Spin conditions in density-matrix bounds: CN₂O₃ (SMILES O=C=N[N+](=O)[O-]), (4e, 4o)

The model geometry is planar Cs, with these bond lengths in Å: C–O1 1.14; C–N1 1.20; N1–N2 1.38; N2–O2 1.18; N2–O3 1.19. Angles: O1–C–N1 180°, C–N1–N2 150°, O2–N2–N1 116°, O3–N2–N1 115°. Dihedral: C–N1–N2–O2 180°. H is the Coulomb Hamiltonian of 4 electrons in the 4 natural orbitals of a CASSCF/def2-SVP solution, averaged equally over ³A′ and ¹A′, with 20 inner orbitals (17 a′, 3 a″) kept full. This finite model is defined by its integrals in double precision, and its lower bounds say nothing about the continuum.

Orbitals (Cs labels; main atomic weights):
1 (a′): σ(N2–O2); O2 2p 54%, N2 2p 29%
2 (a″): nonbonding π; O2 2p 52%, O3 2p 47%
3 (a″): π*(N–O); N2 2p 34%, O2 2p 31%, O3 2p 30%
4 (a′): σ*(N2–O2); O2 2p 32%, N2 2p 25%, N2 2s 22%

The determinant Φ with occupations |2110⟩ and unpaired spins up lies at −370.7757 hartree. E is H's lowest triplet eigenvalue, in millihartree (mEh) from there, and −E will be called the correlation energy. How much does each way of imposing the spin tighten the lower bound, and can the bounds order the triplet and the singlet of this H?

Energy bounds are rounded outwards (lower ones down, upper ones up). The gaps and percentages that follow come from the printed numbers, and are rounded up where marked ≤.

⟨H⟩ is linear in the one- and two-electron density matrices (the moments), so its minimum under conditions that every state obeys is a lower bound, here certified in interval arithmetic. The minimizing moments are called the optimum. With annihilators a, occupations n = a†a and their total N, ⟨B†B⟩ ≥ 0 for any linear combination B of monomials aa (D), a†a† (Q) or a†a (G). For aaa (T1) or a†aa (T2), the three-electron terms cancel in ⟨B†B + BB†⟩ ≥ 0. T2′ is ⟨B†B + CC†⟩ ≥ 0, where C is of type a†aa and B adds single annihilators to it.

Full CI (7 ³A′ functions) gives a state Ψ with the leading weights |2110⟩ 0.9925, |0112⟩ 0.0064, |1111⟩ 0.0005, |1201⟩ 0.0005 and occupations 1.986, 1.000, 1.000, 0.014. Ψ proves E ≤ −19.291 and is numerically exact, so a lower bound's gap to that is its own slack. The lowest singlet (¹A′, led by |2200⟩ 0.920, |2020⟩ 0.069) is at most −155.811 and the lowest quintet (⁵A′, led by |1111⟩ 1.00) is at most 1087.7.

With only ⟨X(N − 4)⟩ = 0, for X = 1 or a†a, every spin is admitted, so the singlet caps the bound at −155.811. ⟨X(S_z − 1)⟩ = 0 admits every S ≥ 1. ⟨S²⟩ = 2 on spin-averaged moments admits mixtures, such as 2/3 singlet and 1/3 quintet (2/3×0 + 1/3×6 = 2). Those trial states give 2/3×(−155.811) + 1/3×1087.7 ≈ 258.7, which is above E, so this mixture does no harm. One can also fix ⟨S²⟩ together with any S_z of the triplet. In the top component, S_z = 1, which is Ψ's and has 3 ↑ and 1 ↓ electrons, ⟨S₋S₊⟩ = 2 − 1×2 = 0, so ⟨XS₊⟩ = 0 as well.

Lower bounds on E, with gaps over the correlation energy:
imposed | moments | DQG | DQG+T1 | DQG+T1+T2′ | seconds | ⟨S²⟩ at DQG
no spin | 50 | −158.3 (721%) | −156.4 (711%) | −155.9 (708%) | 0.03/0.04/0.08 | 0.00
S², averaged | 50 | −22.62 (17%) | −19.353 (0.32%) | −19.298 (0.036%) | 0.03/0.03/0.1 | 2.00
S_z = 1 alone | 110 | −19.292 (≤ 0.0052%) | −19.292 (≤ 0.0052%) | −19.292 (≤ 0.0052%) | 0.04/0.05/0.1 | 2.00
S², S_z = 0 | 110 | −22.17 (15%) | −19.307 (0.083%) | −19.292 (≤ 0.0052%) | 0.05/0.08/0.2 | 2.00
S², S_z = 1, S₊ | 110 | −19.292 (≤ 0.0052%) | −19.292 (≤ 0.0052%) | −19.292 (≤ 0.0052%) | 0.04/0.05/0.1 | 2.00

The top component closes 99.97% of the averaged DQG gap. In a true triplet, the projection theorem gives that component's n↑, n↓ = n/2 ± 1/2 ⟨s·S⟩ for an orbital with occupation n and spin s. At the DQG optima (uncertified):
orbital | n↑, n↓ in Ψ | top component | averaged n | averaged ⟨s·S⟩ | implied n↑, n↓
1 | 0.993, 0.993 | 0.993, 0.993 | 1.981 | 0.008 | 0.995, 0.987
2 | 1.000, 0.001 | 1.000, 0.001 | 1.015 | 0.992 | 1.004, 0.012
3 | 1.000, 0.000 | 1.000, 0.000 | 0.985 | 0.992 | 0.989, −0.004
4 | 0.007, 0.007 | 0.007, 0.007 | 0.019 | 0.008 | 0.014, 0.006
No triplet has n₂↑ = 1.004 or n₃↓ = −0.004.

With averaged moments, the DQG optimum violates T1, for example on orbitals 1 [σ(N2–O2)], 3 [π*(N–O)] and 4 [σ*(N2–O2)]. For B = a₄↑a₃↓a₁↑ (braces are anticommutators), {B†, B} = n₁↑n₃↓n₄↑ + (1−n₁↑)(1−n₃↓)(1−n₄↑) = 1 − n₁↑ − n₃↓ − n₄↑ + n₁↑n₃↓ + n₁↑n₄↑ + n₃↓n₄↑ has the rounded mean 0.000 in the averaged Ψ, but −0.003 in that optimum.

The singlet is bounded with averaged moments and ⟨S²⟩ = 0. With the top component's bounds and the two trial energies, that encloses its height above the triplet.
conditions | singlet ≥ | at least | at most
DQG | −158.24 | −158.24 − (−19.291) = −138.949 | −155.811 − (−19.292) = −136.519
DQG+T1 | −156.384 | −156.384 − (−19.291) = −137.093 | −155.811 − (−19.292) = −136.519
DQG+T1+T2′ | −155.850 | −155.850 − (−19.291) = −136.559 | −155.811 − (−19.292) = −136.519
DQG proves that the singlet is the lower of the two in these orbitals, and the last rung pins the splitting to a width of 0.040, or 0.029% of the trial energies' difference.